Cutting dibenz[a,j]anthracene into fragments: lower bounds in the Hubbard model

The molecule is C₂₂H₁₄, with the SMILES c1ccc2c(c1)ccc1cc3ccc4ccccc4c3cc12. Its 22 carbons, numbered in that order, have one π orbital each, and the 26 bonds are 1–2–3–4–5–6, 7–8–…–22, 1–6, 4–22, 5–7, 9–22, 11–20 and 14–19. The Hamiltonian is H = −t Σ hᵢⱼ + U Σ nᵢ↑nᵢ↓, where hᵢⱼ = Σσ (c†ᵢσ cⱼσ + h.c.) hops along a bond. Here t = 1 and U = 6, so energies are in units of t.

We bound E₀, the lowest energy of this finite lattice model with 22 π electrons, using interacting pieces of at most six atoms.

Bounds are rounded outwards (lower ones down, upper ones up, after a tiny safety margin that can shift even round values). Gaps and percentages come from the printed numbers.

From above, the best determinant found, which breaks spin symmetry with |n↑ − n↓| up to 0.89, gives −8.337 and a matrix-product state of bond dimension 300 gives E₀ ≤ −10.569, with a hopping energy of −19.7. For a lower bound, put xᵢ = nᵢ − 1 and qᵢ = xᵢ²/2. Since Σxᵢ = 0, the on-site terms equal 6Σqᵢ. If H is cut into pieces, E₀ is at least the sum of their lowest eigenvalues, each taken over all electron numbers N and spins S (Anderson's bound).

Start with the stars (an atom and its neighbours). Each term is shared equally among those of the 22 pieces that contain it. Like pieces share a row.

piece | how many | N, S | energy ≥
−(1/2)(h₁₂ + h₂₃) + 2(q₁ + q₂ + q₃) | 4 | 3, 1/2 | −0.6181
−(1/2)(h₁₆ + h₅₆) + 2(q₁ + q₆) + (3/2)q₅ | 8 | 3, 1/2 | −0.6500
−(1/2)(h₃₄ + h₄₅ + h₄,₂₂) + 2q₃ + (3/2)(q₄ + q₅ + q₂₂) | 4 | 4, 1 | −0.9391
−(1/2)(h₄₅ + h₅₆ + h₅₇) + (3/2)(q₄ + q₅) + 2(q₆ + q₇) | 4 | 4, 1 | −0.9086
−(1/2)(h₉,₁₀ + h₁₀,₁₁) + (3/2)(q₉ + q₁₁) + 2q₁₀ | 2 | 3, 1/2 | −0.6813

So E₀ ≥ −4×0.6181 − 8×0.6500 − 4×0.9391 − 4×0.9086 − 2×0.6813 = −16.4258. The pieces' ground states disagree: ⟨h₃₄⟩ is 0.88 in {3, 4, 5, 22} but 1.17 in {2, 3, 4} (the symmetry-averaged trial state has 0.75), and ⟨q₄⟩ is 0.069 in {4, 9, 21, 22} but 0.147 in {3, 4, 5, 22} (the trial state has 0.080). Moving a little of a term to the piece where it contributes the higher energy raises the sum.

The next table tunes the shares, then adds a free-electron piece that spans the whole graph (its minimum is −Σ|one-electron levels|), and then lets overlapping pieces trade terms Sᵢ·Sⱼ, xᵢxⱼ and longer hops that cancel in the sum.

pieces | how many | atoms in each | equal | tuned | free piece | trades | gap/hopping energy | seconds
bonds | 26 | 2 | −28.72 | −28.59 | −23.53 | −23.53 | 66% | 2.4
stars | 22 | 3–4 | −16.43 | −13.48 | −13.48 | −13.42 | 14% | 4.7
connected triples | 38 | 3 | −18.28 | −15.94 | −15.94 | −15.90 | 27% | 8.8
hexagons | 5 | 6 | −14.09 | −13.95 | −13.95 | −13.92 | 17% | 8.6
connected sets of four | 64 | 4 | −17.81 | −13.05 | −13.05 | −12.63 | 10% | 43
bonds with all their neighbours | 26 | 4–6 | −15.75 | −12.47 | −12.47 | −12.11 | 7.8% | 45

For the bonds with all their neighbours, the three steps remove 63%, 0% and 7% of the equal shares' gap. The stars end above the hexagons, although the latter have up to six atoms.

Here is a whole certificate on the bonds with all their neighbours, with the shares from the column “tuned” rounded. Two pieces are left with no terms. Copies are images under the twofold symmetry of H. A piece's slack is its mean in the symmetry-averaged trial state less its bound.

piece | copies | N, S | energy ≥ | slack
−0.4h₁₂ − 0.65h₂₃ − 0.25h₃₄ + 0.55q₁ + 4q₂ + 3.05q₃ − 0.15q₄ | 2 | 4, 0 | −0.666 | 0.079
−0.15h₁₂ − 0.05h₁₆ − 0.1h₂₃ + 0.75q₁ + q₂ + 0.15q₃ | 2 | 4, 0 | −0.142 | 0.017
−0.45h₁₂ − 0.85h₁₆ − 0.3h₅₆ + 4.55q₁ + 0.7q₂ − 0.2q₅ + 4q₆ | 2 | 3, 1/2 or 5, 1/2 | −0.849 | 0.113
−0.1(h₁₆ + h₄₅ + h₅₇) − 0.2h₅₆ + 0.15q₁ + 1.1q₅ + 1.3q₆ + 0.1q₇ | 2 | 5, 1/2 | −0.224 | 0.036
−0.25h₂₃ − 0.45h₃₄ − 0.2(h₄₅ + h₄,₂₂) + 0.3q₂ + 2.5(q₃ + q₄) + 0.15q₅ + 0.05q₂₂ | 2 | 5, 1/2 | −0.517 | 0.086
−0.05(h₃₄ + h₄,₂₂ + h₅₆ + h₅₇) − 0.1h₄₅ + 0.05(q₃ + q₆ + q₇) + 0.5(q₄ + q₅) | 2 | 6, 0 | −0.151 | 0.029
−0.25(h₃₄ + h₄₅ + h₉,₂₂) − 0.5h₄,₂₂ − 0.35h₂₁,₂₂ + 0.25q₃ + 3.1q₄ + 0.1q₅ − 0.05q₉ + 0.55q₂₁ + 3.05q₂₂ | 2 | 6, 0 | −0.729 | 0.143
−0.35h₄₅ − 0.45h₅₆ − 0.85h₅₇ − 0.5h₇₈ − 0.1q₄ + 4.35q₅ + 0.65q₆ + 5.25q₇ + 0.75q₈ | 2 | 4, 0 or 6, 0 | −1.021 | 0.164
0.05(q₉ + q₂₂) | 2 | 2, 0 or 2, 1 | −0.001 | 0.009
−0.25(h₄,₂₂ + h₉,₂₂) − 0.2h₂₀,₂₁ − 0.45h₂₁,₂₂ + 0.15q₄ + 0.1(q₉ + q₂₀) + 2.45q₂₁ + 2.75q₂₂ | 2 | 5, 1/2 | −0.542 | 0.104
−0.5(h₇₈ + h₉,₁₀) − 0.8h₈₉ − 0.35h₉,₂₂ + 0.6q₇ + 5.05q₈ + 4.05q₉ + 0.85q₁₀ − 0.1q₂₂ | 2 | 4, 0 or 6, 0 | −1.069 | 0.167
−0.2h₈₉ − 0.35h₉,₁₀ − 0.15(h₉,₂₂ + h₁₀,₁₁) + 0.2q₈ + 1.85q₉ + 2.15q₁₀ + 0.1q₂₂ | 2 | 5, 1/2 | −0.393 | 0.073

So E₀ ≥ −2×0.666 − 2×0.142 − 2×0.849 − 2×0.224 − 2×0.517 − 2×0.151 − 2×0.729 − 2×1.021 − 2×0.001 − 2×0.542 − 2×1.069 − 2×0.393 = −12.608. The slacks of all copies add up to 2.040, which is this certificate's gap up to rounding, and 16% of that lies in the piece on {7, 8, 9, 10, 22} and its image. The best entry in the table of all the cuts gives −12.11 ≤ E₀ ≤ −10.569.